A local energy with a node for a sum of exponentials

(a) A particle in three dimensions has H = −∇² + V with V = −12e^(−r) − 16e^(−2r) (ħ²/2m = 1). E₀ < E₁ < … are its levels among s states. Bound the excited level E₁.
(b) As in (a), with V = −36e^(−r) − 16e^(−2r).

Bounds are rounded outwards (lower ones down, upper ones up). Gaps and percentages come from the rounded numbers as printed.

(a) On u = rψ, with u(0) = 0, H acts as −u″ + Vu. Put z = 1 − e^(−r) ∈ (0, 1), so that z′ = 1 − z and V = −28 + 44z − 16z².

Let ξ = P exp(−∫W dr) have one node. States that vanish at ξ's node form a subspace of codimension one, on which Barta's argument works on each side, so E₁ ≥ inf U with U = Hξ/ξ = V + W′ − W² + (2WP′ − P″)/P. W is chosen to cancel the pole, and primes mean d/dr.

Take P = z − 1/2 and W = −1/z + 23z/6 − 5z²/3. Then
  2WP′ − P″ = −2/z + 3 + 20z/3 − 11z² + 10z³/3 = (4/z + 2 − 28z/3 + 10z²/3)(z − 1/2)
  V + W′ − W² = −1/z − 33/2 + 67z/2 − 985z²/36 + 115z³/9 − 25z⁴/9
  U = 3/z − 29/2 + 145z/6 − 865z²/36 + 115z³/9 − 25z⁴/9
  z(U + 7/5) = 3 − 131z/10 + 145z²/6 − 865z³/36 + 115z⁴/9 − 25z⁵/9 = (z − 4/5)²[(1 − z)[(25/9)(z − 1)² + 7/12] + 233/240] + (169/720)(z − 64/65)² ≥ 0
so E₁ ≥ −7/5 = −1.4.

Upper bound. The eigenvalues of H on any two-dimensional subspace, its Ritz values, lie above E₀ and E₁ in turn. Take φ = z e^(−r/2) and the orthogonal χ = (z − 3/4)φ. Matrix elements are taken as (g, Hh) = ∫(g′h′ + Vgh). Averaging over the normalized φ², ⟨zⁿ⁺¹⟩/⟨zⁿ⟩ = (n + 3)/(n + 4), so ⟨1/z²⟩ = 3, ⟨1/z⟩ = 3/2, ⟨z⟩ = 3/4, ⟨z²⟩ = 3/5, ⟨z³⟩ = 1/2 and ⟨z⁴⟩ = 3/7. Then
  (φ, Hφ) = ⟨1/z² − 3/z − 103/4 + 44z − 16z²⟩ = 3 − 9/2 − 103/4 + 33 − 48/5 = −77/20
  (φ, Hχ) = ⟨−3/(4z²) + 17/(4z) + 221/16 − 229z/4 + 56z² − 16z³⟩ = −9/4 + 51/8 + 221/16 − 687/16 + 168/5 − 8 = 3/5
  (χ, Hχ) = ⟨9/(16z²) − 75/(16z) − 143/64 + 409z/8 − 387z²/4 + 68z³ − 16z⁴⟩ = 27/16 − 225/32 − 143/64 + 1227/32 − 1161/20 + 34 − 48/7 = −317/2240
  ‖χ‖² = ⟨9/16 − 3z/2 + z²⟩ = 9/16 − 9/8 + 3/5 = 3/80
The Ritz values solve (E + 77/20)(E + 317/84) = 48/5, so E₀ ≤ −1601/420 − √((4/105)² + 48/5) < −6.91 and E₁ ≤ −1601/420 + √((4/105)² + 48/5) < −0.71.

So −1.40 ≤ E₁ ≤ −0.71, a gap of 11% of the spacing E₁ − E₀ (6.18). Numerically (uncertified) E₁ ≈ −0.996. On the same scale the lower bound misses it by 6.5%, and the upper by 4.6%.

(b) Put z = 1 − e^(−r) ∈ (0, 1), so that z′ = 1 − z and V = −52 + 68z − 16z².

Take P = z − 2/5 and W = −123/(125z) + 11z/2 − 3z²/2. Then
  2WP′ − P″ = −246/(125z) + 371/125 + 10z − 14z² + 3z³ = (123/(25z) + 122/25 − 64z/5 + 3z²)(z − 2/5)
  V + W′ − W² = 246/(15625z²) − 123/(125z) − 8919/250 + 14137z/250 − 173z²/4 + 33z³/2 − 9z⁴/4
  U = 246/(15625z²) + 492/(125z) − 7699/250 + 10937z/250 − 161z²/4 + 33z³/2 − 9z⁴/4
  z²(U + 2327/250) = 246/15625 + 492z/125 − 2686z²/125 + 10937z³/250 − 161z⁴/4 + 33z⁵/2 − 9z⁶/4 = (z − 3/5)²[(1 − z)[z(1 − z)(93/10 − 9z/4) + 203z/100 + 3/500] + 1/1000] + (1653/5000)(z − 1/5)² ≥ 0
so E₁ ≥ −2327/250 > −9.4.

Upper bound. Take φ = z e^(−r) and the orthogonal χ = (z − 3/5)φ. Averaging over the normalized φ², ⟨zⁿ⁺¹⟩/⟨zⁿ⟩ = (n + 3)/(n + 5), so ⟨1/z²⟩ = 6, ⟨1/z⟩ = 2, ⟨z⟩ = 3/5, ⟨z²⟩ = 2/5, ⟨z³⟩ = 2/7 and ⟨z⁴⟩ = 3/14. Then
  (φ, Hφ) = ⟨1/z² − 4/z − 48 + 68z − 16z²⟩ = 6 − 8 − 48 + 204/5 − 32/5 = −78/5
  (φ, Hχ) = ⟨−3/(5z²) + 22/(5z) + 109/5 − 434z/5 + 388z²/5 − 16z³⟩ = −18/5 + 44/5 + 109/5 − 1302/25 + 776/25 − 32/7 = 243/175
  (χ, Hχ) = ⟨9/(25z²) − 96/(25z) − 122/25 + 1692z/25 − 3259z²/25 + 436z³/5 − 16z⁴⟩ = 54/25 − 192/25 − 122/25 + 5076/125 − 6518/125 + 872/35 − 24/7 = −394/875
  ‖χ‖² = ⟨9/25 − 6z/5 + z²⟩ = 9/25 − 18/25 + 2/5 = 1/25
The Ritz values solve (E + 78/5)(E + 394/35) = 59049/1225, so E₀ ≤ −94/7 − √((76/35)² + 59049/1225) = −94/7 − √2593/7 < −20.7 and E₁ ≤ −94/7 + √((76/35)² + 59049/1225) = √2593/7 − 94/7 < −6.1.

So −9.4 ≤ E₁ ≤ −6.1, a gap of 25% of the spacing E₁ − E₀ (13.3). Numerically (uncertified) E₁ ≈ −7.99. On the same scale the lower bound misses it by 11%, and the upper by 14%.